A biaxial molecular magnet of spin 5 in a field along its medium axis: bounds from sums of squares

A giant spin has the anisotropy D S_z² + E′(S_x² − S_y²), with D = 1 and E′ = 0.3, so that y is its easy axis and z its hard one. The Zeeman field is (8, 0, 0). On the 11 states of S = 5, with [S_x, S_y] = iS_z,
H = 0.3 S_x² − 0.3 S_y² + S_z² − 8 S_x.
Bound the lowest eigenvalue E.

Bounds are rounded outwards (lower ones down, upper ones up). Gaps and percentages come from the printed numbers, unless stated otherwise.

A coherent state along the unit vector n has ⟨S_x²⟩ = 22.5 n_x² + 2.5, so ⟨H⟩ = 6.75 n_x² − 6.75 n_y² + 22.5 n_z² − 40 n_x + 2.5. At n = (1, 0, 0), E ≤ −30.75. At the unrounded minimum the curvatures of ⟨H⟩/S are 2.600 and 14.30, so harmonic fluctuations would lower its −30.750 by (√14.30 − √2.600)²/4, to −31.926 (uncertified). With m the projection on the unrounded best n, the states m = 4 and 3 lie 8.45 and 16.8 above m = 5, and |⟨5|H|3⟩| ≈ 4.36. Mixing m ≥ 3 gives E ≤ −31.814, m ≥ 1 gives E ≤ −31.943 and m ≥ −3 gives E ≤ −31.952.

Berezin–Lieb. H is an integral over coherent-state projectors, which resolve the identity, of a function found by S_x → 6 n_x and S_x² → 6·6.5 n_x² − 3. So E is at least that function's minimum on the sphere. The function is 11.7 n_x² − 11.7 n_y² + 39 n_z² − 48 n_x − 3. Adding 12.48 (n² − 1) and completing squares, E ≥ −3 − 12.48 − 24²/24.18 ≥ −39.31.

Real squares. Adding 0.43 times the Casimir S_x² + S_y² + S_z² = 30 gives H + 12.9 = 0.73 S_x² + 0.13 S_y² + 1.43 S_z² − 8 S_x. Completing each square, E ≥ −12.9 − 4²/0.73 ≥ −34.82. Equality would need the sharp values S_x ≈ 5.48, S_y = 0 and S_z = 0, against ΔS_y ΔS_z ≥ |⟨S_x⟩|/2 ≈ 2.74.

Complex squares are positive too, and bring in the commutators:
A = 0.79 S_x − 3.735, A†A = 0.6241 S_x² − 5.9013 S_x + 13.950225,
B = 1.49 S_z − 0.53 iS_y, B†B = 0.2809 S_y² + 2.2201 S_z² − 0.7897 S_x.
With 0.49 times the Casimir,
H + 14.7 = 0.79 S_x² + 0.19 S_y² + 1.49 S_z² − 8 S_x = A†A/0.79 + B†B/1.49 + r S_y² − 3.735²/0.79,
where r = 0.19 − 0.53²/1.49 ≈ 0.0015 > 0. So E ≥ −14.7 − 3.735²/0.79 ≥ −32.36.

Diagonalization gives E ≤ −31.95207, which is about 1.20 below the best coherent state's −30.750. Gaps are shares of that 1.20. The ground state's unrounded moments give ⟨A†A/0.79⟩ ≈ 0.28, ⟨B†B/1.49⟩ ≈ 0.12 and ⟨r S_y²⟩ ≈ 0.0075. The harmonic estimate is too high by 2.2%. The best sums of squares of polynomials of degree d in the spin give these bounds, beside the (uncertified) moments of their dual solutions. Each row has its own certificate, which isn't printed, so d = 1 can beat the rounded squares above.
d | operators | E ≥ | gap | ⟨S_x²⟩ | ⟨S_y²⟩ | ⟨S_z²⟩ | ⟨S_x⟩ | time
1 | 4 | −32.34851 | 33% | 22.48 | 6.67 | 0.84 | 4.74 | 10 ms
2 | 9 | −31.95213 | 0.0050% | 23.76 | 5.08 | 1.16 | 4.84 | 40 ms
exact | – | −31.95208 | – | 23.76 | 5.08 | 1.16 | 4.84 | –

For other spins, with the linear terms multiplied by S/5, the energy, that scale and each method's gap are below. The row S = 5 uses the figures above, and the others unrounded ones.
S | E ≤ | scale | Berezin–Lieb | real squares | d = 1 | d = 2
5/2 | −7.75 | 0.506 | 796% | 287% | 66% | ≤0.01%
5 | −31.95 | 1.20 | 613% | 239% | 33% | 0.0050%
10 | −129.15 | 2.66 | 541% | 212% | 17% | ≤0.01%
20 | −518.63 | 5.64 | 504% | 198% | 8.8% | ≤0.01%